21 particles with the Coulomb repulsion 1/r in a periodic 2D cell

21 identical classical particles lie in a periodic cell of area 21, which is a 1 : √3 rectangle. They and their images interact by v(r) = 1/r, in a uniform neutralizing background. Enclose e₀, the least value of the energy per particle e.

Bounds, including those on the frustration, are rounded outwards (lower ones down, upper ones up) after allowing for numerical error, which can move even a round value. Gaps come from the printed bounds.

The edges are 3.482, 6.031, and the wave exp(2πik·x) with indices (n₁ n₂) has k² = q/36.373, where q = 3n₁² + n₂². Take Ewald's split v = s + w with s = erfc(√π r)/r, and let a hat denote the Fourier transform. Then e = b + ½ Σ s(r) + ½ Σ m ŵ(k). The first sum is over a particle's partners and images, averaged over particles, and the second over k ≠ 0, with m = |Σ exp(2πik·x)|²/441. The constant is b = [−ŝ(0) − w(0)]/2 = −2. Both sums are nonnegative, so e₀ ≥ −2.0001.

A Bravais lattice fits if its reciprocal basis has integer indices with determinant ±21. The best found are:
basis | q | first three r (partners) | ½ Σ s | ½ Σ m ŵ | e, at most
(3 3) (3 −4) | 36, 43 | 0.995 (2), 1.087 (2), 1.161 (2) | 0.02174 | 0.02174 | −1.9565
(3 −3) (1 6) | 36, 39 | 0.995 (2), 1.035 (2), 1.252 (2) | 0.02322 | 0.02322 | −1.9535
(3 3) (2 −5) | 36, 37 | 0.995 (2), 1.009 (2), 1.357 (2) | 0.02472 | 0.02472 | −1.9505
(3 2) (0 7) | 31, 49 | 0.923 (2), 1.161 (2), 1.196 (2) | 0.0278 | 0.0278 | −1.9444
None of 304 numerical descents beats the first.

Following Delsarte and Yudin, move a function g(x) = Σ g_k cos(2πk·x)/21 from the first sum to the second. Both stay nonnegative if g lies below s summed over images and g_k ≥ −ŵ(k), and the bound rises by [g₀ − g(0)]/2. Linear programs find g, and Taylor bounds on boxes prove the inequality. Gaps are relative to the 0.0435 between b and the upper bound. Unused waves have g_k = 0, so their ½ Σ m ŵ is dropped, which is listed for the best trial on the same scale. The relaxed (dual) optimum can give an unused wave an impossible m ≤ −0.002, and the first with k² < 5.5 is named.
q up to | waves | lower bound | gap | dropped | violated | seconds
12 | 22 | −1.9950 | 89% | 50% | m(2 1) = −0.47 | 0.1
21 | 40 | −1.9826 | 60% | 50% | m(0 5) = −0.064 | 0.2
39 | 74 | −1.9724 | 37% | 21% | m(3 5) = −0.17 | 0.4
81 | 148 | −1.9592 | 6.2% | under 0.1% | m(1 9) = −0.13 | 0.7
121 | 218 | −1.9584 | 4.4% | under 0.1% | m(6 4) = −0.14 | 1.2
183 | 332 | −1.9584 | 4.4% | under 0.1% | m(8 0) = −0.081 | 1.2
So −1.9584 ≤ e₀ ≤ −1.9565.

Some waves of the best certificate, with m averaged over those related by symmetry (uncertified; 0 means zero within the solvers' tolerance):
indices | number | q | k | ŵ | ŵ + g_k | m, relaxed | m, trial
(0 1) | 2 | 1 | 0.166 | 4.09 | 4.12 | 0 | 0
(1 0) | 2 | 3 | 0.287 | 1.64 | 1.66 | 0 | 0
(0 2) | 2 | 4 | 0.332 | 1.22 | 1.24 | 0 | 0
(3 0) | 2 | 27 | 0.862 | 0.0357 | 0.0119 | 0 | 0
(1 5) | 4 | 28 | 0.877 | 0.0318 | 0.0125 | 0 | 0
(2 4) | 4 | 28 | 0.877 | 0.0318 | 0.0114 | 0 | 0
(3 1) | 4 | 28 | 0.877 | 0.0318 | 0.00894 | 0 | 0
(3 2) | 4 | 31 | 0.923 | 0.0224 | 0.0037 | 0 | 0
(0 6) | 2 | 36 | 0.995 | 0.0127 | 0.0012 | 0 | 0
(3 3) | 4 | 36 | 0.995 | 0.0127 | 0 | 0.21 | 0.50
(2 5) | 4 | 37 | 1.009 | 0.0114 | 0 | 0.18 | 0
(1 6) | 4 | 39 | 1.035 | 0.00912 | 0 | 0.19 | 0
(3 4) | 4 | 43 | 1.087 | 0.00591 | 0 | 0.35 | 0.50
(2 6) | 4 | 48 | 1.149 | 0.00347 | 0 | 0.092 | 0
(4 0) | 2 | 48 | 1.149 | 0.00347 | 0 | 0.18 | 0
(0 7) | 2 | 49 | 1.161 | 0.00312 | 0 | 0.42 | 1
(4 1) | 4 | 49 | 1.161 | 0.00312 | 0 | 0.19 | 0
(1 7) | 4 | 52 | 1.196 | 0.00228 | 0.00065 | 0 | 0
(3 5) | 4 | 52 | 1.196 | 0.00228 | 0.0010 | 0 | 0
(4 2) | 4 | 52 | 1.196 | 0.00228 | 0 | 0.025 | 0
(6 1) | 4 | 109 | 1.731 | 8.26×10⁻⁶ | 9.3×10⁻⁵ | 0 | 0.50
Over all waves, and from unrounded values, the trial's ½ Σ (ŵ + g_k) m is 5% of the gap, with 5% from (6 1), and its pairs' s − g is the rest.

The infinite triangular crystal has e = −1.96052. This cell provably frustrates it, by between 0.0021 and 0.0041 per particle.